Dicke model of 50 + 4 qubits with a diamagnetic term and a direct dipole coupling

Qubits with Pauli matrices X, Y, Z form groups of N = 50 and 4, and Σₛ sums over group s. They couple to an untruncated mode through q = a + a† and yₛ = ΣₛXᵢ/√Nₛ. In units of a's quantum,
H = a†a + 0.125Σ₁Zᵢ + 2Σ₂Zᵢ + 0.1q² + 0.3qy₁ + 0.25qy₂ + 0.5y₁y₂.
Enclose the ground energy E over all spin sectors, and ⟨q²⟩.

Bounds are rounded outwards (lower ones down, upper ones up), and product states' energies are rounded up. Gaps come from the printed numbers.

With |A|² = A†A, a†a = |a − a†|²/4 + q²/4 − 1/2, so the commuting coordinates x = (q, y₁, y₂) have the potential xᵀKx/4, with K = [1.4, 0.6, 0.5; 0.6, 0, 1; 0.5, 1, 0]. The qubits' splittings are Δ = 0.25, 4. If each group were an oscillator (Holstein–Primakoff), the squared frequencies would be the eigenvalues of diag(1, 0.25, 4)(K + diag(0, 0.25, 4)), so z³ − 17.4625z² + 21.3975z + 0.9025 = 0 and z ≈ −0.0408, 1.37, 16.1. A negative root means that ⟨X⟩ = 0 is unstable at large N, so there is no estimate. A product state with ⟨X⟩ = 0.777, −0.49, and each mode in its best Gaussian state, gives E ≤ −14.9152. Ritz's method on 2480 permutation-symmetric states about it gives E ≤ −14.9571, a gain of C ≈ 0.0419.

From below, subtract |A|²/4 for one operator A on each mode and each qubit, as if the ground state were a Gaussian in x.
For a: A = (a − a†) + 1.164q + 0.442y₁ + 0.105y₂. Its commutator leaves (1.164 − 1)/2 = 0.082.
For a qubit of group 1: A = −icY + 0.631(X − y₁/√50) + (0.116q + 0.064y₁ + 0.071y₂)/√50. Its own X has the weight 0.631 + (0.064 − 0.631)/50 = 0.61966, so c = 0.25/0.61966 ≈ 0.40345 makes the commutator supply 0.125Z. In the sum over the group, Σ(X − y/√N)² = N − y² and its cross terms cancel, so the group costs 50(c² + 0.631²)/4 ≤ 7.0117.
For a qubit of group 2: A = −icY + 2.141(X − y₂/√4) + (0.172q + 0.443y₁ + 2.136y₂)/√4. Its own X has the weight 2.141 + (2.136 − 2.141)/4 = 2.13975, so c = 4/2.13975 ≈ 1.86938, and the cost is 4(c² + 2.141²)/4 ≤ 8.0785.
Let W's rows be the linear forms in x that end each A. What is left of K is
K + diag(0, 0.631², 2.141²) − WᵀW = [0.002064, 0.001892, 0.002152; 0.001892, 0.002452, 0.002798; 0.002152, 0.002798, 0.005319].
That is positive semidefinite, with the nonzero pivots 0.0021, 7.2e-4, 0.0021, so E ≥ 0.082 − 7.0117 − 8.0785 = −15.0082.

With more digits, and with parts of W left out:
restriction | lower bound | gap/C | time
no x in the mode's A (adiabatic) | −15.532 | 14 | 10 ms
W diagonal | −16.860 | 45 | 10 ms
no q in the qubits' A | −15.030 | 1.7 | 10 ms
no y in the mode's A | −15.472 | 12 | 10 ms
no restriction | −15.0008 | 1.0 | 10 ms

Re-optimized squares give H + 0.05q² ≥ −14.796 and H − 0.05q² ≥ −15.2875. Subtracting E ≤ −14.9571 and dividing shows 3.222 ≤ ⟨q²⟩ ≤ 6.608 in the ground state, where a's vacuum has 1.

With one thing changed, and C taken afresh in each row:
change | product state's ⟨X⟩ | its energy | oscillator estimate | E | gap/C
mode–qubit couplings × 0.25 | 0.214, −0.184 | −14.1612 | unstable | [−14.2642, −14.2576] | 0.068
× 0.5 | 0.43, −0.342 | −14.206 | unstable | [−14.315, −14.294] | 0.24
× 0.75 | 0.629, −0.447 | −14.407 | unstable | [−14.507, −14.460] | 0.89
× 1.5 | 0.922, −0.421 | −17.225 | unstable | [−17.295, −17.261] | 0.94
× 2 | 0.97, −0.147 | −21.597 | unstable | [−21.671, −21.648] | 0.45
each N × 4 | 0.777, −0.49 | −59.935 | unstable | [−60.021, −59.976] | 1.1
each N × 20 | 0.777, −0.49 | −300.045 | unstable | [−300.130, −300.086] | 1.1